Bound states of a network with four attractive vertices and one lead

The wires are AB, AD, BC, BD, CE, CF of length 1. A half-infinite lead starts at C. A continuous ψ has the energy ∫ψ′² + Σαψ(vertex)², with α = −3/2 at D; α = −1 at B and C; α = −1/2 at A; α = 0 at E and F. Count the levels λ = −κ² below the continuum, and bound them.

Bounds on λ and κ are rounded outwards (lower ones down, upper ones up), and for the supersolution κ coth κℓ is rounded down and κ/sinh κℓ up. Percentages and factors come from the printed bounds, and are rounded up.

For given vertex values, named after the vertices, the least energy is approached with ψ linear on the wires and nearly constant on the leads:

3A²/2 + 2B² + 2C² + D²/2 + E² + F² − 2AB − 2AD − 2BC − 2BD − 2CE − 2CF
= (E − C)² + (F − C)² + (3/2)(A − 2B/3 − 2D/3)² − (1/6)(D + 10B)² + 18(B − C/18)² − (1/18)C².

With two negative squares, there are exactly two negative levels.

Cutting every wire at its midpoint lowers all levels, and forcing ψ = 0 at a vertex's neighbours raises the lowest. Either way, each attractive vertex is left at the centre of a star, whose κ solves one equation.

vertex | cut star | pinned star
A | κ[2 tanh(κ/2)] = 1/2, κ ≤ 0.723 | unbound: Σ1/ℓ = 2 ≥ 1/2
B | κ[3 tanh(κ/2)] = 1, κ ≤ 0.84 | unbound: Σ1/ℓ = 3 ≥ 1
C | κ[1 + 3 tanh(κ/2)] = 1, κ ≤ 0.553 | unbound: Σ1/ℓ = 3 ≥ 1
D | κ[2 tanh(κ/2)] = 3/2, κ ≤ 1.307 | unbound: Σ1/ℓ = 2 ≥ 3/2

So λ₁ ≥ −1.71. No pinned star binds, though the network does.

For given vertex values, the least energy plus κ²∫ψ² is a quadratic form. Its matrix Q has the diagonal α + κ×(leads) + Σκ coth κℓ and the off-diagonals −κ/sinh κℓ. At κ = 0.95, (κ coth κℓ, κ/sinh κℓ) is (1.284, 0.865) for ℓ = 1. Rounded down and applied to (36, 31, 11, 55, 8, 8), Q gives

A: 2.068×36 − 0.865×(31 + 55) = 0.058
B: 2.852×31 − 0.865×(36 + 11 + 55) = 0.182
C: 3.802×11 − 0.865×(31 + 8 + 8) = 1.167
D: 1.068×55 − 0.865×(36 + 31) = 0.785
E: 1.284×8 − 0.865×11 = 0.757
F: 1.284×8 − 0.865×11 = 0.757

Such a positive vector with no negative row (a supersolution) makes Q positive semidefinite, so λ₁ ≥ −0.9025. In general Q has one negative pivot for each level below −κ². Take the pivots from A to F.

At κ = 0.942 they are 2.06, 2.47, 3.48, 0.030, 0.680, 0.153, and at 0.941 the negative one is F's −0.018, so −0.8874 ≤ λ₁ ≤ −0.8854.
At κ = 0.0491 they are 1.50, 1.34, 1.30, −3.43, 0.500, 2.5×10⁻⁶, and at 0.049 the negative ones are D's −3.4 and F's −0.00012, so −0.0024109 ≤ λ₂ ≤ −0.0024010.

Against those upper bounds, κ² of the deepest cut stars overstates the binding energies by at most 93% and a factor of 294, and the supersolution, with κ set just above the numerical ground state's, overstates the first by at most 2.0%.

With R the inverse of the zero-energy form's matrix, changing one α by −1/Rᵥᵥ makes that form singular, and a level passes through zero.

vertex | α | Rᵥᵥ | the count becomes
A | −1/2 | −2 | 1 for α ≥ 0
B | −1 | 0 | 2 for every α
C | −1 | −18 | 1 for α ≥ −17/18 ≈ −0.944
D | −3/2 | −6 | 1 for α ≥ −4/3
E | 0 | −17 | 1 for α ≥ 1/17 ≈ 0.0588
F | 0 | −17 | 1 for α ≥ 1/17 ≈ 0.0588